Quantum Max Cut on a graph with 7 vertices and 14 edges

On 7 qubits, hᵢⱼ = (1 − SWAPᵢⱼ)/2 projects on a singlet. Bound the top eigenvalue λ of Σ hᵢⱼ over the 14 edges 1–2, 1–5, 1–6, 2–3, 2–7, 3–4, 3–5, 3–6, 3–7, 4–5, 4–7, 5–6, 5–7, 6–7.

Bounds are rounded outwards (lower ones down, upper ones up). Percentages come from the printed bounds, and the share of λ that the matching achieves is rounded down.

Any state's score bounds λ from below. A maximum cut, {1,3,7} | {2,4,5,6}, misses 3–7, 4–5, 5–6, and scores 11/2 as a product state. Singlets on the matching 1–6, 2–7, 3–4 leave 1/4 on the other edges, and score 3 + 11/4 = 5.75.

From above, a star of d edges has Σh ≤ (d+1)/2, so the positive parts of 2⟨h⟩ − 1 form a fractional matching. Its dual, yᵢ + yⱼ ≥ 1 with y = 1/2 on every vertex, gives λ ≤ (14 + 3.5)/2 = 8.75.

Squares of Hermitian operators are nonnegative, and expand by h² = h and {hᵢⱼ, hᵢₖ} = (hᵢⱼ + hᵢₖ − hⱼₖ)/2. Images are under (3 7).
  (6 − 3h₁₂ − 4h₁₅ − 2h₁₆)² = 36 − 18h₁₂ − 22h₁₅ − 13h₁₆ − 6h₂₅ − 3h₂₆ − 4h₅₆, weight 5
  (2 − (h₁₂ + h₂₃ + h₂₇))² = 4 − 2(h₁₂ + h₂₃ + h₂₇) − 0.5(h₁₃ + h₁₇ + h₃₇), weight 44
  (8 − 3(h₂₃ + h₃₅) − 4(h₃₄ + h₃₆) − 5h₃₇)² = 64 − 15(h₂₃ + h₃₅) − 18(h₃₄ + h₃₆) − 20h₃₇ − 6(h₂₄ + h₂₆ + h₄₅ + h₅₆) − 4.5h₂₅ − 7.5(h₂₇ + h₅₇) − 8h₄₆ − 10(h₄₇ + h₆₇), weight 4, 2 images
  (2 − (h₁₆ + h₃₆ + h₅₆ + h₆₇))² = 4 − 1.5(h₁₆ + h₃₆ + h₅₆ + h₆₇) − 0.5(h₁₃ + h₁₅ + h₁₇ + h₃₅ + h₃₇ + h₅₇), weight 44
  (3 − 2(h₁₅ + h₁₆ + h₅₆))² = 9 − 6(h₁₅ + h₁₆ + h₅₆), weight 8
  (3 − 2(h₃₄ + h₃₅ + h₄₅))² = 9 − 6(h₃₄ + h₃₅ + h₄₅), weight 11, 2 images
The weighted sum is ≥ 0, with constant 5×36 + 44×4 + 2×4×64 + 44×4 + 8×9 + 2×11×9 = 1314. Dropping non-edges, each coefficient of −h should reach 178:
  1–2: 5×18 + 44×2 = 178
  1–5: 5×22 + 44×0.5 + 8×6 = 180
  1–6: 5×13 + 44×1.5 + 8×6 = 179
  2–3, 2–7: 44×2 + 4×15 + 4×7.5 = 178
  3–4, 4–7: 4×18 + 4×10 + 11×6 = 178
  3–5, 5–7: 4×15 + 4×7.5 + 44×0.5 + 11×6 = 178
  3–6, 6–7: 4×18 + 4×10 + 44×1.5 = 178
  3–7: 2×44×0.5 + 2×4×20 = 204
  4–5: 2×4×6 + 2×11×6 = 180
  5–6: 5×4 + 2×4×6 + 44×1.5 + 8×6 = 182
So λ ≤ 1314/178 < 7.3821.

Diagonalization certifies 6.99146 ≤ λ ≤ 6.99147. Measured from the lower end, the stars are 25% off and these squares 5.6%. At level k of a hierarchy, a semidefinite program finds the best sum of squares of degree-k polynomials in Paulis or swaps:
  Pauli level 1 (16 moments): λ ≤ 9.5375, 36% off
  swap level 1 (81 moments): λ ≤ 7.0513, 0.86% off
  Pauli level 2 (81 moments): λ ≤ 7.0146, 0.33% off
  swap level 2 (141 moments, 0.7 s): λ ≤ 6.99147, <0.001% off

Uncertified ⟨h⟩ at swap level 1 (in brackets, the top eigenstate), for one edge of each symmetry class: 0.68 (0.64) on 1–2, 0.63 (0.74) on 1–5, 0.60 (0.60) on 1–6, 0.64 (0.63) on 2–3, 0.55 (0.58) on 3–4, 0.51 (0.61) on 3–5, 0.64 (0.62) on 3–6, 0.02 (0.00) on 3–7, 0.30 (0.09) on 4–5, 0.13 (0.02) on 5–6. The relaxation puts 7.668 on the 21 pairs within {1…7}, where a total spin ≥ 1/2 allows (7 − 1)(7 + 3)/8 = 7.5. That constraint alone gives 6.9957, closing 93% of the gap.

Total spin 7/2 scores 0. For each lower total spin S, the top eigenvalue, and its bound from swap level 1 with ⟨hS²⟩ = S(S+1)⟨h⟩ imposed:
  S = 5/2, irrep [6,1], dimension 7 − 1 = 6: x/2 ≈ 3.330, where x⁴ − 18x³ + 115x² − 306x + 287 = 0; bound 3.330
  S = 3/2, irrep [5,2], dimension 21 − 7 = 14: 5.654; bound 5.660
  S = 1/2, irrep [4,3], dimension 35 − 21 = 14: 6.991; bound 6.993
Only S = 1/2 has a bound reaching λ.

By the printed squares alone, the matching achieves 5.75/7.3821 ≥ 77.8% of λ.